Nucleation of superconductivity in a film in a stepped magnetic field

The linearized Ginzburg–Landau operator H = −∂²/∂x² + (−i∂/∂y − A(x))² acts in the continuum strip, with ∂ψ/∂x = 0 at x = 0 and ∂ψ/∂x = −½ψ at x = 3. The field B = A′ is 1 for 0 < x < 1 and 0.5 for 1 < x < 3, and A(0) = 0. Enclose E, the bottom of the spectrum.

Bounds are rounded outwards (lower ones down, upper ones up), and the least values of G and the parabolas' minima are rounded down. Gaps come from the printed numbers.

Here A = x and ½x + 0.5 in turn. For ψ = e^(iky)f(x), the potential for f is (A − k)², with lowest level E(k).

From above, take f = 12 + x − x² on 0 < x < 3.
x | ∫f² | ∫f′² | ∫Af² | ∫A²f²
0 to 1 | 4441/30 | 1/3 | 4441/60 | 5167/105
1 to 3 | 2896/15 | 62/3 | 1354/5 | 41332/105
The best k is ⟨A⟩ ≈ 1.0109, with energy 0.0616 + 1.2983 − 1.0219 + 0.0528 (the last from the boundary), so E ≤ 0.391.

At k = 1, for any continuous F, expanding ∫(f′ + Ff)² ≥ 0 bounds E(k) by the least of G = F′ − F² + (A − 1)².
x | F | G | least
0 to 0.25 | −0.24x | 0.76 − 2x + 0.9424x² | 0.318
0.25 to 0.5 | −0.08 + 0.08x | 1.0736 − 1.9872x + 0.9936x² | 0.328
0.5 to 0.75 | −0.16 + 0.24x | 1.2144 − 1.9232x + 0.9424x² | 0.302
0.75 to 1 | −0.22 + 0.32x | 1.2716 − 1.8592x + 0.8976x² | 0.310
1 to 1.25 | −0.22 + 0.32x | 0.5216 − 0.3592x + 0.1476x² | 0.303
1.25 to 1.5 | −0.22 + 0.32x | 0.5216 − 0.3592x + 0.1476x² | 0.303
1.5 to 1.75 | −0.22 + 0.32x | 0.5216 − 0.3592x + 0.1476x² | 0.314
1.75 to 2 | −0.15 + 0.28x | 0.5075 − 0.416x + 0.1716x² | 0.305
2 to 2.25 | −0.07 + 0.24x | 0.4851 − 0.4664x + 0.1924x² | 0.321
2.25 to 2.5 | 0.11 + 0.16x | 0.3979 − 0.5352x + 0.2244x² | 0.329
2.5 to 2.75 | 0.51 | −0.0101 − 0.5x + 0.25x² | 0.302
2.75 to 3 | 1.06 − 0.2x | −1.0736 − 0.076x + 0.21x² | 0.305
The boundary terms have the right sign, as F(0) = 0 ≥ 0 and F(3) = 0.46 ≤ 0.5, so E(1) ≥ 0.302, against an uncertified estimate of 0.384.

A ranges from 0 to 2, and beyond those k the potential only rises. In between, E(k) − k² is a minimum of functions linear in k, so it's concave and lies above its chords. Fine step potentials bound E(k) at each node:
k | E(k) ≥ | parabola below E back to the last node (rounded) | its minimum
0 | 0.901 | – | –
0.8 | 0.398 | k² − 1.4288k + 0.9010 | 0.390 at 0.71
0.94 | 0.384 | k² − 1.8400k + 1.2300 | 0.383 at 0.92
1 | 0.383 | k² − 1.9567k + 1.3397 | 0.382 at 0.978
1.1 | 0.387 | k² − 2.0600k + 1.4430 | 0.382 at 1.03
1.3 | 0.415 | k² − 2.2600k + 1.6630 | 0.386 at 1.13
2 | 0.807 | k² − 2.7400k + 2.2870 | 0.410 at 1.37
The weakest stretch, 1 to 1.1, gives E ≥ 0.382.

Finite elements at k = 0.995 give E ≤ 0.383602. Adding nodes where the bound is weakest, with each E(k) bounded to five places:
nodes | weakest k | lower | gap/max abs(B) | seconds
2 | 1.02 | −0.15 | 0.53 | 0.06
4 | 0.76 | 0.325 | 0.059 | 0.1
7 | 1.03 | 0.38261 | 9.9e-4 | 0.2
11 | 1.00 | 0.383544 | 5.8e-5 | 0.2
With 11 nodes, the parabolas stay above the unrounded upper bound outside [0.94, 1.008], so any minimizing k lies there.

At k = 0.995, ⟨x⟩ ≈ 1.21, ⟨(A − k)²⟩ ≈ 0.261 and E″ ≈ 0.72, and the regions hold 0.44225 and 0.55775 of the state (uncertified). The commutator bound H ≥ B ≥ 0.5 is false here, as it omits a boundary term.